Lower bounds from spin-reflection positivity for a 16-site piece of the square lattice in the attractive Hubbard model

The sites, with one orbital each, lie on a square grid:

 1   2
 3   4   5   6   7
     8   9  10  11  12
    13  14  15  16

The 22 nearest-neighbour bonds are 1–2, 3–4–5–6–7, 8–9–10–11–12, 13–14–15–16, 1–3, 2–4, 4–8, 5–9, 6–10, 7–11, 8–13, 9–14, 10–15 and 11–16. The Hamiltonian is H = −Σ tᵢⱼhᵢⱼ + U Σ nᵢ↑nᵢ↓, where hᵢⱼ = Σσ (c†ᵢσ cⱼσ + h.c.) hops along a bond. The hopping tᵢⱼ is 2 on 4–8, and 1 on the other bonds, with U = −8.

E(N) is the lowest energy of this finite lattice model with N electrons. We certify E(4) and its even neighbours.

Bounds are rounded outwards (lower ones down, upper ones up), unless marked ≈. Differences and percentages come from the printed numbers, and errors marked < are rounded up.

Every multiplet of 4 electrons has a state with two of each spin. Its amplitudes form a 120×120 matrix W, indexed by the up and down occupations a and b. H acts as L(W) = TW + WT + D∘W, where T is the one-body operator for two spinless fermions, ∘ multiplies entries and D(a, b) = −8a·b. So D is minus a Gram matrix.

Replacing a Hermitian W by |W| can't raise that term and changes no other, so some lowest state has W₀ ⪰ 0 (Lieb). If W ≻ 0 and L(W) ⪰ eW, then E(4) tr(W₀W) = tr(W₀L(W)) ≥ e tr(W₀W). This matrix form of Barta's bound needs only 120×120 factorizations for 14,400 amplitudes. The one-electron levels are ±3.349, ±2.616, ±1.791, ±1.462, ±1.070, ±0.567, ±0.352 and 0 (twice). W = 1 has L(W) = 2T − 16, so the lowest two give e ≈ 2×(−5.965) − 16 = −27.930. The best determinant found gives −18.80659 and a converged Lanczos vector −19.95650. Errors below are measured from the latter, as shares of the correlation energy between the two, 1.14991.

The matrix exp(−βT) is a number-projected BCS state, and multiplying its entries by exp(−gD), a Gutzwiller factor, keeps it positive. With tr W² = 1 and δ = 10⁻⁷ added to the diagonal, the largest e and the Rayleigh quotient bracket E(4) (a dash is below −100):

β | g = 0 | g = 0.05 | g = 0.1 | g = 0.2 | g = 0.3
0.1 | [−24.1, −17.8] | [−25.2, −17.3] | [−26.0, −16.9] | [−27.0, −16.4] | [−27.5, −16.2]
0.2 | [−21.6, −18.7] | [−23.0, −18.2] | [−24.3, −17.7] | [−26.1, −16.8] | [−27.1, −16.4]
0.3 | [−36, −18.8] | [−21.5, −18.8] | [−22.9, −18.3] | [−25.2, −17.2] | [−26.6, −16.6]
0.5 | [–, −18.1] | [−26.0, −19.14] | [−21.2, −19.08] | [−23.8, −17.9] | [−25.8, −16.9]
1 | [–, −16.3] | [−38, −18.3] | [−24.3, −19.32] | [−22.3, −18.7] | [−24.5, −17.5]
2 | [–, −15.2] | [−47, −17.2] | [−31, −18.7] | [−24.9, −19.00] | [−24.7, −17.7]

The best lower bound here, at β = 0.5 and g = 0.1, errs by 108%, and the best upper bound, at β = 1 and g = 0.1, by 55%. Lanczos vectors grown from W = 1 needn't be positive, so δ is tuned for their lower bounds.

steps | least eigenvalue of W | δ | E(4) ≥ | error | E(4) ≤ | error
4 | 0.005 | 0.1 | −21.86 | 166% | −19.097 | 75%
8 | −0.03 | 0.1 | −23.50 | 308% | −19.809 | 13%
12 | −0.006 | 0.03 | −24.09 | 359% | −19.939 | 1.5%
16 | −0.002 | 0.003 | −22.30 | 204% | −19.9546 | 0.17%
24 | 3×10⁻⁵ | 3×10⁻⁴ | −20.66 | 61% | −19.95643 | 0.0061%
32 | 7×10⁻⁵ | 3×10⁻⁵ | −20.09 | 12% | −19.95650 | <0.0009%

After 97 Lanczos steps, W's eigenvalues begin 0.704, 0.354, 0.271, 0.262 and 0.228. With δ = 10⁻⁹ it proves −19.95651 ≤ E(4) ≤ −19.95650, in 0.09 s. Other sectors go the same way.

N | size of W | free electrons | E(N) ≥ | E(N) ≤ | E(N) − E(N − 2)
2 | 16 | −6.698 | −10.4097 | −10.4095 | –
4 | 120 | −11.930 | −19.9566 | −19.9565 | [−9.5471, −9.5468]
6 | 560 | −15.512 | −28.9958 | −28.9957 | [−9.0393, −9.0391]

So at N = 4 the next pair costs 0.5075 to 0.5080 more than the last, against 1.650 for free electrons.